# Aronszajn's intermediate Hamiltonians, which keep a few squares of a positive perturbation: one C–N π bond and one unpaired electron of the radical [C]#N

The radical CN (SMILES [C]#N). Bond lengths in Å: C–N 1.14. We keep 3 electrons in 5 localized ROHF/cc-pVDZ orbitals of the doublet, and freeze the other 10. Filled in the mean field: 1 = π(C–N). Half filled: 2 = sp(C). Empty: 3 = π*(C–N), 4 = outer π(C–N), 5 = outer hybrid(C). Outer orbitals lie beyond the valence shells. The exchange integrals (pq|pq) listed below are rounded up, to keep the repulsion positive.

H = Σ h_pq E_pq + ½ Σ (pq|rs) (E_pq E_rs − δ_qr E_ps), where E_pq = a†_p↑ a_q↑ + a†_p↓ a_q↓. It is defined by these rounded integrals, in units of 10 millihartree, with h_pq = h_qp and (pq|rs) = (qp|rs) = (rs|pq). Any others are zero.
h11 = −148, h22 = −150, h33 = −110, h44 = −48, h55 = −35, h13 = −5, h14 = 18, h25 = −14, h34 = 7
(11|11) = 54, (11|22) = 43, (11|33) = 53, (11|44) = 41, (11|55) = 37, (22|22) = 65, (22|33) = 48, (22|44) = 41, (22|55) = 52, (33|33) = 56, (33|44) = 42, (33|55) = 41, (44|44) = 38, (44|55) = 36, (55|55) = 46
(12|12) = 3, (13|13) = 16, (14|14) = 6, (15|15) = 3, (23|23) = 5, (24|24) = 2, (25|25) = 9, (34|34) = 6, (35|35) = 3, (45|45) = 3
(11|13) = −4, (11|14) = −9, (11|25) = 8, (11|34) = −2, (22|13) = 10, (22|14) = −9, (22|25) = 12, (22|34) = −8, (33|13) = −2, (33|14) = −11, (33|25) = 9, (33|34) = −3, (44|13) = 4, (44|14) = −6, (44|25) = 7, (44|34) = −4, (55|13) = 9, (55|14) = −7, (55|25) = 7, (55|34) = −6
(12|15) = 1, (12|23) = 3, (12|24) = −1, (12|35) = 2, (12|45) = −2, (13|25) = 4, (13|34) = −7, (14|25) = −4, (14|34) = 2, (15|23) = 2, (15|24) = −1, (15|35) = 2, (15|45) = −1, (23|24) = −1, (23|35) = 3, (23|45) = −3, (24|35) = −2, (24|45) = 1, (25|34) = −5, (35|45) = −2

Proved bounds are rounded outwards, and the gaps between them come from the printed numbers. Means, estimates and other approximate numbers below are rounded one at a time, so a list of them can miss its exact total in the last digit, and one that shows as zero may just be small.

Let E be the lowest energy of 3 electrons in a doublet. The plan is to write H = B + V, where B's spectrum is known and V is positive, and then to keep just enough of V. We use the whole space to decide what to keep. But the proof needs V's action on only a few states, so it also works when there are infinitely many, provided that B has only finitely many levels, and no continuum, below E. Write n1 = E_11, T12 = E_12 + E_21 and so on.

## A trial state

H is small enough to diagonalize numerically, so we use the ground state and its energy to choose a short trial state, allowing up to nine configurations and 30 determinants in all. For an upper bound, mix these configurations, where |2↑000⟩ means a†_1↑ a†_1↓ a†_2↑ acting on the vacuum, and so on:
φ1 = |2↑000⟩
φ2 = |0↑200⟩
φ3 = |↑↑↓00⟩ − 2|↑↓↑00⟩ + |↓↑↑00⟩
φ4 = |0↑020⟩
φ5 = |↑00↓↑⟩ − |↓00↑↑⟩
φ6 = |↑0↑0↓⟩ − 2|↑0↓0↑⟩ + |↓0↑0↑⟩
φ7 = |↑↑0↓0⟩ + |↑↓0↑0⟩ − 2|↓↑0↑0⟩
φ8 = |0↑002⟩
φ9 = |0↑↑↓0⟩ − |0↓↑↑0⟩
The determinant |2↑000⟩ has the energy −2·148 − 150 + 54 + 2·43 − 3 = −309. By the Slater–Condon rules, the lower triangle of ⟨φi|H + 309|φj⟩ is
φ1: 0
φ2: 16, 86
φ3: −9, 9, 198
φ4: 6, 6, 0, 181
φ5: −7, 0, 6, −6, 390
φ6: −12, −6, 24, 0, 3, 921
φ7: −3, 21, 6, −9, 0, −6, 543
φ8: 3, 3, 0, 3, 3, 6, 3, 230
φ9: 0, −5, 12, −3, 0, 0, 3, −2, 257
Take ψ = 200 φ1 − 37 φ2 + 9 φ3 − 5 φ4 + 3 φ5 + 2 φ6 + 2 φ7 − 2 φ8 − φ9. Then ⟨ψ|H + 309|ψ⟩ = −159642 and ⟨ψ|ψ⟩ = 41952, so E ≤ −309 − 159642/41952 ≤ −312.80.

## Choosing the solvable part

Taking V to be the whole repulsion would leave a lowest energy of about −456, which is far too low. So put only the repulsion of the density's fluctuation into V. That is ½ Σ (pq|rs) δE_pq δE_rs, with each δE measured from its mean in φ1, and an exact Cholesky factorization shows that it is a sum of squares. What it leaves of H is
−226.5 − 38 n1 − 41 n2 + n3 + 47.5 n4 + 59 n5 − 3.5 T13 + 3 T14 + 2 T25
Squaring a_p ± a_q and its adjoint bounds each ±T_pq by n_p + n_q, by 4 − n_p − n_q, and so by 2. Use the first if φ1 has fewer than two electrons in p and q, the second if it has more, and otherwise 2. Putting those squares into V too leaves
B = −239.5 − 38 n1 − 43 n2 + n3 + 47.5 n4 + 57 n5

From here on, measure energies from −309, so that the upper bound from ψ is −3.80. With the occupations written in a row, the lowest of B's 40 doublet levels are
−54.5 for 12000, −49.5 for 21000, −15.5 for 02100, −10.5 for 11100 (two states), −5.5 for 20100, 28.5 for 01200, 31 for 02010, 33.5 for 10200
Each square that we keep will have rank one, so adding it to B can lift only one level past a given energy. So a tight bound needs a square for each level of B below E. If no level lies between E and the energy of ψ, that is six squares.

## Keeping one square

Since V = H − B is positive, the Cauchy–Schwarz inequality gives V ≥ V|ψ⟩⟨ψ|V/⟨ψ|V|ψ⟩. More generally, for several states u,
V ≥ Σ V|u_j⟩ (S⁻¹)_jk ⟨u_k|V, with S_jk = ⟨u_j|V|u_k⟩,
because the difference is (1 − R)† V (1 − R), for R = Σ |u_j⟩ (S⁻¹)_jk ⟨u_k|V. Call B plus the right-hand side H′. It acts on each u just as H does, so it is best to start with a good trial state.
For the normalized ψ, V has a mean of about 42.4, and Vψ has a length of about 45.4, with 97% of its weight on 21000 and 1.5% on 01200, leaving out any smaller parts.

The lowest levels of H′ are now about −54.50, −15.50 and −10.79. In its lowest state, the part of V that has been left out has a mean of about 63.50.

## The second square

Let w be the lowest state of H′, normalized, and V′ the part of V that is left out. Adding a state χ to the u raises the energy of w by ⟨χ|V′|w⟩²/⟨χ|V′|χ⟩, but the lowest level can't rise past the present second one. For each new square, we evaluate that formula for every configuration of up to six determinants that the u don't already span. The leading candidates are those in the top three, either by that formula or by their weight in w. Here are the leading candidates out of 40 configurations, with computed values.

|2↑000⟩: weight 0.000 in w, raises its energy by 0.00, new lowest level −54.50
|20↑00⟩: weight 0.000 in w, raises its energy by 0.17, new lowest level −54.42
|↑2000⟩: weight 1.000 in w, raises its energy by 63.50, new lowest level −18.64
|↑0002⟩: weight 0.000 in w, raises its energy by 1.30, new lowest level −53.53
|02↑00⟩: weight 0.000 in w, raises its energy by 2.04, new lowest level −53.79

Take χ1 = |↑2000⟩. For the normalized χ1, V has a mean of about 63.5, and Vχ1 has a length of about 66.4, with 91% of its weight on 12000, 3.3% on 02100 and 1.8% on 10002, leaving out any smaller parts.

The lowest levels of H′ are now about −18.64, −10.79 and −10.50. In its lowest state, the part of V that has been left out has a mean of about 55.92.

## The third square

|20↑00⟩: weight 0.003 in w, raises its energy by 0.01, new lowest level −18.64
2|↑↑00↓⟩ − |↑↓00↑⟩ − |↓↑00↑⟩: weight 0.001 in w, raises its energy by 0.43, new lowest level −18.43
|02↑00⟩: weight 0.819 in w, raises its energy by 55.66, new lowest level −10.79
2|0↑↑0↓⟩ − |0↑↓0↑⟩ − |0↓↑0↑⟩: weight 0.000 in w, raises its energy by 0.88, new lowest level −18.14
|00↑02⟩: weight 0.000 in w, raises its energy by 0.97, new lowest level −17.94

Take χ2 = |02↑00⟩. For the normalized χ2, V has a mean of about 70.5, and Vχ2 has a length of about 73.6, with 92% of its weight on 02100 and 2.7% on 12000, leaving out any smaller parts.

The lowest levels of H′ are now about −10.79, −10.50 and −6.45. In its lowest state, the part of V that has been left out has a mean of about 63.16.

## The fourth square

|2↑000⟩: weight 0.046 in w, raises its energy by 2.48, new lowest level −10.70
|↑↓↑00⟩ − |↓↑↑00⟩: weight 0.019 in w, raises its energy by 4.73, new lowest level −10.76
2|↑↑↓00⟩ − |↑↓↑00⟩ − |↓↑↑00⟩: weight 0.934 in w, raises its energy by 62.47, new lowest level −10.50

Take χ3 = 2|↑↑↓00⟩ − |↑↓↑00⟩ − |↓↑↑00⟩. For the normalized χ3, V has a mean of about 63.0, and Vχ3 has a length of about 65.2, with 96% of its weight on 11100, leaving out any smaller parts.

The lowest levels of H′ are now about −10.50, −6.45 and −3.82. In its lowest state, the part of V that has been left out has a mean of about 45.53.

## The fifth square

|2↑000⟩: weight 0.000 in w, raises its energy by 5.75, new lowest level −7.96
|↑↓↑00⟩ − |↓↑↑00⟩: weight 0.978 in w, raises its energy by 45.53, new lowest level −6.45
|0↑200⟩: weight 0.000 in w, raises its energy by 0.31, new lowest level −10.38
|0↑↓↑0⟩ − |0↓↑↑0⟩: weight 0.000 in w, raises its energy by 0.49, new lowest level −10.22

Take χ4 = |↑↓↑00⟩ − |↓↑↑00⟩. For the normalized χ4, V has a mean of about 48.0, and Vχ4 has a length of about 50.5, with 94% of its weight on 11100, leaving out any smaller parts.

The lowest levels of H′ are now about −6.45, −3.89 and 4.20. In its lowest state, the part of V that has been left out has a mean of about 46.08.

## The sixth square

|20↑00⟩: weight 0.890 in w, raises its energy by 45.89, new lowest level −3.89
2|↑↑00↓⟩ − |↑↓00↑⟩ − |↓↑00↑⟩: weight 0.001 in w, raises its energy by 0.28, new lowest level −6.34
|↑0200⟩: weight 0.001 in w, raises its energy by 1.46, new lowest level −5.89
|↑0↓↑0⟩ − |↓0↑↑0⟩: weight 0.000 in w, raises its energy by 0.97, new lowest level −5.93

Take χ5 = |20↑00⟩. For the normalized χ5, V has a mean of about 52.5, and Vχ5 has a length of about 55.2, with 91% of its weight on 20100, 4.0% on 10200 and 2.6% on 10110, leaving out any smaller parts.

The lowest levels of H′ are now about −3.89, 2.54 and 27.43. In its lowest state, the part of V that has been left out has a mean of about 0.05.
The lowest level is now within about 12% of the upper bound, which is our rule for stopping.

## Proving the bound

Completing squares in two different orders shows that the number of levels of H′ below L is the number of levels of B below L, less the number of negative eigenvalues of the Weinstein–Aronszajn matrix
W_jk = S_jk + ⟨u_j|V (B − L)⁻¹ V|u_k⟩.
Take L = −3.89, which has six levels of B below it. With the states as written, and not normalized, the lower triangle of W is about
ψ: −14117
χ1: 0, −31.130
χ2: 0, −69.543, −361.87
χ3: −6088.9, 0, 0, −3293.5
χ4: −2206.5, 0, 0, −520.50, −625.48
χ5: 0, 96.391, −113.15, 0, 0, −1655.5
Gaussian elimination in exact arithmetic, on the unrounded matrix, gives pivots of about −14117, −31, −207, −667, −1.9 and −835, of which six are negative. So H′ has no level below L, and E ≥ −309 − 3.89 = −312.89.

## Result

So −312.89 ≤ E ≤ −312.80 is proved for this Hamiltonian. The window is 0.09 wide (about 0.90 millihartree), against the 3.8 by which the upper bound lies below the mean-field determinant. Diagonalizing in floating point gives E ≈ −312.87, which isn't part of the proof.

# The same method for 6 electrons in 5 orbitals of oxamide with its C2–C4 bond stretched to 1.80 Å

Oxamide (C₂H₄N₂O₂, SMILES NC(=O)C(N)=O, with its heavy atoms numbered from the left), with its C2–C4 bond stretched from 1.54 to 1.80 Å. It lies in the xy plane. Bond lengths in Å: N1–C2 1.34; C2–O3 1.22. We keep 6 electrons in 5 localized RHF/6-31G* orbitals, and freeze the other 40. Filled in the mean field: 1 = σ(C2–O3), 2 = πz(C2–O3), 3 = p(O3). Empty: 4 = πz*(N1–C2–O3), 5 = σ*(C2–O3). The exchange integrals (pq|pq) listed below are rounded up, to keep the repulsion positive.

H = Σ h_pq E_pq + ½ Σ (pq|rs) (E_pq E_rs − δ_qr E_ps), where E_pq = a†_p↑ a_q↑ + a†_p↓ a_q↓. It is defined by these rounded integrals, in units of 5 millihartree, with h_pq = h_qp and (pq|rs) = (qp|rs) = (rs|pq). Any others are zero.
h11 = −923, h22 = −711, h33 = −730, h44 = −505, h55 = −564, h13 = 2, h15 = 106, h24 = −96, h35 = −2
(11|11) = 183, (11|22) = 131, (11|33) = 133, (11|44) = 109, (11|55) = 154, (22|22) = 125, (22|33) = 121, (22|44) = 97, (22|55) = 119, (33|33) = 144, (33|44) = 88, (33|55) = 120, (44|44) = 106, (44|55) = 108, (55|55) = 143
(12|12) = 17, (13|13) = 16, (14|14) = 5, (15|15) = 35, (23|23) = 6, (24|24) = 25, (25|25) = 7, (34|34) = 2, (35|35) = 7, (45|45) = 9
(11|13) = −1, (11|15) = −18, (11|24) = 11, (22|15) = −20, (22|24) = 22, (33|15) = −29, (33|24) = 27, (33|35) = 1, (44|15) = 4, (44|24) = −5, (55|13) = −1, (55|15) = −11, (55|24) = 7
(12|25) = −3, (12|45) = −9, (13|35) = −6, (14|25) = −5, (14|45) = 2, (15|24) = −22, (15|35) = −1, (23|34) = 3, (24|35) = 1

Let E be the lowest energy of 6 electrons in a singlet.

## A trial state

H is small enough to diagonalize numerically, so we use the ground state and its energy to choose a short trial state, allowing up to nine configurations and 30 determinants in all. For an upper bound, mix these configurations, where |2↑2↓0⟩ means a†_1↑ a†_1↓ a†_2↑ a†_3↑ a†_3↓ a†_4↓ acting on the vacuum, and so on:
φ1 = |22200⟩
φ2 = |↑↑2↓↓⟩ − 2|↑↓2↑↓⟩ + |↑↓2↓↑⟩ + |↓↑2↑↓⟩ − 2|↓↑2↓↑⟩ + |↓↓2↑↑⟩
φ3 = |20220⟩
φ4 = |02202⟩
φ5 = |2↑2↓0⟩ − |2↓2↑0⟩
φ6 = |↑022↓⟩ − |↓022↑⟩
φ7 = |20202⟩
φ8 = |22002⟩
φ9 = |00222⟩
The determinant |22200⟩ has the energy −2·923 − 2·711 − 2·730 + 183 + 125 + 144 + 4·131 + 4·133 + 4·121 − 2·17 − 2·16 − 2·6 = −2814. By the Slater–Condon rules, the lower triangle of ⟨φi|H + 2814|φj⟩ is
φ1: 0
φ2: −132, 5244
φ3: 25, −78, 205
φ4: 35, −78, 0, 616
φ5: −2, 138, −56, 0, 218
φ6: 0, −192, 84, 0, −78, 1094
φ7: 7, 54, 9, 17, 0, −4, 362
φ8: 7, 0, 0, 16, 0, 0, 6, 367
φ9: 0, −132, 35, 25, 0, 98, 5, 0, 837
Take ψ = 500 φ1 + 12 φ2 − 61 φ3 − 26 φ4 − 16 φ5 + 5 φ6 − 8 φ7 − 8 φ8 + 5 φ9. Then ⟨ψ|H + 2814|ψ⟩ = −2101102 and ⟨ψ|ψ⟩ = 256840, so E ≤ −2814 − 2101102/256840 ≤ −2822.18.

## Choosing the solvable part

Taking V to be the whole repulsion would leave a lowest energy of about −4862, which is far too low. So put only the repulsion of the density's fluctuation into V. That is ½ Σ (pq|rs) δE_pq δE_rs, with each δE measured from its mean in φ1, and an exact Cholesky factorization shows that it is a sum of squares. What it leaves of H is
−2444 − 157 n1 − 47 n2 − 21.5 n3 + 9.5 n4 + 121.5 n5 + T13 − 10 T15 + 14 T24 − 0.5 T35
Squaring a_p ± a_q and its adjoint bounds each ±T_pq by n_p + n_q, by 4 − n_p − n_q, and so by 2. Use the first if φ1 has fewer than two electrons in p and q, the second if it has more, and otherwise 2. Putting those squares into V too leaves
B = −2497 − 156 n1 − 47 n2 − 20.5 n3 + 9.5 n4 + 121.5 n5

From here on, measure energies from −2814, so that the upper bound from ψ is −8.18. With the occupations written in a row, the lowest of B's 50 singlet levels are
−130 for 22200, −100 for 22110, −73.5 for 21210, −70 for 22020, −43.5 for 21120, −17 for 20220, 12 for 22101, 35.5 for 12210, 38.5 for 21201
Each square that we keep will have rank one, so adding it to B can lift only one level past a given energy. So a tight bound needs a square for each level of B below E. If no level lies between E and the energy of ψ, that is six squares.

## Keeping one square

For the normalized ψ, V has a mean of about 116.1, and Vψ has a length of about 123.9, with 94% of its weight on 22200, 3.3% on 02202 and 2.1% on 11211, leaving out any smaller parts.

The lowest levels of H′ are now about −100.00, −73.57 and −70.01. In its lowest state, the part of V that has been left out has a mean of about 167.00.

## The second square

Here are the leading candidates out of 50 configurations, with computed values.

|22200⟩: weight 0.000 in w, raises its energy by 0.00, new lowest level −100.00
|22↑↓0⟩ − |22↓↑0⟩: weight 1.000 in w, raises its energy by 167.00, new lowest level −73.57
|22↑0↓⟩ − |22↓0↑⟩: weight 0.000 in w, raises its energy by 0.00, new lowest level −100.00
|2↑↓20⟩ − |2↓↑20⟩: weight 0.000 in w, raises its energy by 5.39, new lowest level −99.00
|02↑↓2⟩ − |02↓↑2⟩: weight 0.000 in w, raises its energy by 5.13, new lowest level −96.58

Take χ1 = |22↑↓0⟩ − |22↓↑0⟩. For the normalized χ1, V has a mean of about 167.0, and Vχ1 has a length of about 181.5, with 85% of its weight on 22110, 5.1% on 12111, 3.9% on 21120 and 3.7% on 02112, leaving out any smaller parts.

The lowest levels of H′ are now about −73.57, −70.01 and −47.22. In its lowest state, the part of V that has been left out has a mean of about 182.29.

## The third square

|22200⟩: weight 0.002 in w, raises its energy by 0.66, new lowest level −73.38
|22020⟩: weight 0.000 in w, raises its energy by 0.15, new lowest level −73.56
|2↑2↓0⟩ − |2↓2↑0⟩: weight 0.998 in w, raises its energy by 182.26, new lowest level −70.01
|20220⟩: weight 0.000 in w, raises its energy by 6.62, new lowest level −72.30
|↑220↓⟩ − |↓220↑⟩: weight 0.000 in w, raises its energy by 6.57, new lowest level −70.09

Take χ2 = |2↑2↓0⟩ − |2↓2↑0⟩. For the normalized χ2, V has a mean of about 182.5, and Vχ2 has a length of about 199.5, with 84% of its weight on 21210, 3.9% on 20220, 3.8% on 10221 and 3.1% on 12201, leaving out any smaller parts.

The lowest levels of H′ are now about −70.01, −47.22 and −20.87. In its lowest state, the part of V that has been left out has a mean of about 273.60.

## The fourth square

|22200⟩: weight 0.000 in w, raises its energy by 0.07, new lowest level −70.00
|22020⟩: weight 0.999 in w, raises its energy by 273.60, new lowest level −47.22
|↑202↓⟩ − |↓202↑⟩: weight 0.000 in w, raises its energy by 19.01, new lowest level −61.81
2|↑↑2↓↓⟩ − |↑↓2↑↓⟩ − |↑↓2↓↑⟩ − |↓↑2↑↓⟩ − |↓↑2↓↑⟩ + 2|↓↓2↑↑⟩: weight 0.000 in w, raises its energy by 0.00, new lowest level −70.01
|02022⟩: weight 0.000 in w, raises its energy by 3.43, new lowest level −68.04

Take χ3 = |22020⟩. For the normalized χ3, V has a mean of about 274.0, and Vχ3 has a length of about 288.5, with 90% of its weight on 22020 and 7.8% on 12021, leaving out any smaller parts.

The lowest levels of H′ are now about −47.22, −20.88 and −8.52. In its lowest state, the part of V that has been left out has a mean of about 211.79.

## The fifth square

|2↑↓20⟩ − |2↓↑20⟩: weight 0.903 in w, raises its energy by 211.65, new lowest level −20.88
|↑2↓↑↓⟩ − |↑2↓↓↑⟩ − |↓2↑↑↓⟩ + |↓2↑↓↑⟩: weight 0.000 in w, raises its energy by 0.00, new lowest level −47.22
2|↑2↑↓↓⟩ − |↑2↓↑↓⟩ − |↑2↓↓↑⟩ − |↓2↑↑↓⟩ − |↓2↑↓↑⟩ + 2|↓2↓↑↑⟩: weight 0.000 in w, raises its energy by 2.59, new lowest level −45.90
2|↑↑↓2↓⟩ − |↑↓↑2↓⟩ − |↑↓↓2↑⟩ − |↓↑↑2↓⟩ − |↓↑↓2↑⟩ + 2|↓↓↑2↑⟩: weight 0.000 in w, raises its energy by 11.44, new lowest level −41.77
|0↑↓22⟩ − |0↓↑22⟩: weight 0.000 in w, raises its energy by 3.79, new lowest level −44.95

Take χ4 = |2↑↓20⟩ − |2↓↑20⟩. For the normalized χ4, V has a mean of about 240.5, and Vχ4 has a length of about 257.1, with 88% of its weight on 21120, 7.4% on 11121, 2.0% on 22110 and 1.9% on 01122, leaving out any smaller parts.

The lowest levels of H′ are now about −20.88, −8.52 and 12.10. In its lowest state, the part of V that has been left out has a mean of about 198.01.

## The sixth square

|22200⟩: weight 0.019 in w, raises its energy by 119.43, new lowest level −8.53
|20220⟩: weight 0.890 in w, raises its energy by 197.82, new lowest level −8.52
|↑220↓⟩ − |↓220↑⟩: weight 0.000 in w, raises its energy by 0.07, new lowest level −20.85
|↑022↓⟩ − |↓022↑⟩: weight 0.000 in w, raises its energy by 10.17, new lowest level −15.93

Take χ5 = |20220⟩. For the normalized χ5, V has a mean of about 222.0, and Vχ5 has a length of about 241.2, with 85% of its weight on 20220, 6.1% on 10221, 2.7% on 21210 and 2.5% on 11211, leaving out any smaller parts.

The lowest levels of H′ are now about −8.52, 12.10 and 35.43. In its lowest state, the part of V that has been left out has a mean of about 1.13.
The lowest level is now within about 12% of the upper bound, which is our rule for stopping.

## Proving the bound

Take L = −8.53, which has six levels of B below it. With the states as written, and not normalized, the lower triangle of W is about
ψ: −10858
χ1: 0, −320
χ2: −58.6, 0, −990
χ3: −2814, 0, 77.3, −917
χ4: 0, −529, 0, 0, −2801
χ5: 1494, 0, 1552, −180, 0, −5602
Gaussian elimination in exact arithmetic, on the unrounded matrix, gives pivots of about −10858, −320, −990, −180, −1924 and −1996, of which six are negative. So H′ has no level below L, and E ≥ −2814 − 8.53 = −2822.53.

## Result

So −2822.53 ≤ E ≤ −2822.18 is proved for this Hamiltonian. The window is 0.35 wide (about 1.7 millihartree), against the 8.18 by which the upper bound lies below the mean-field determinant. Diagonalizing in floating point gives E ≈ −2822.31, which isn't part of the proof.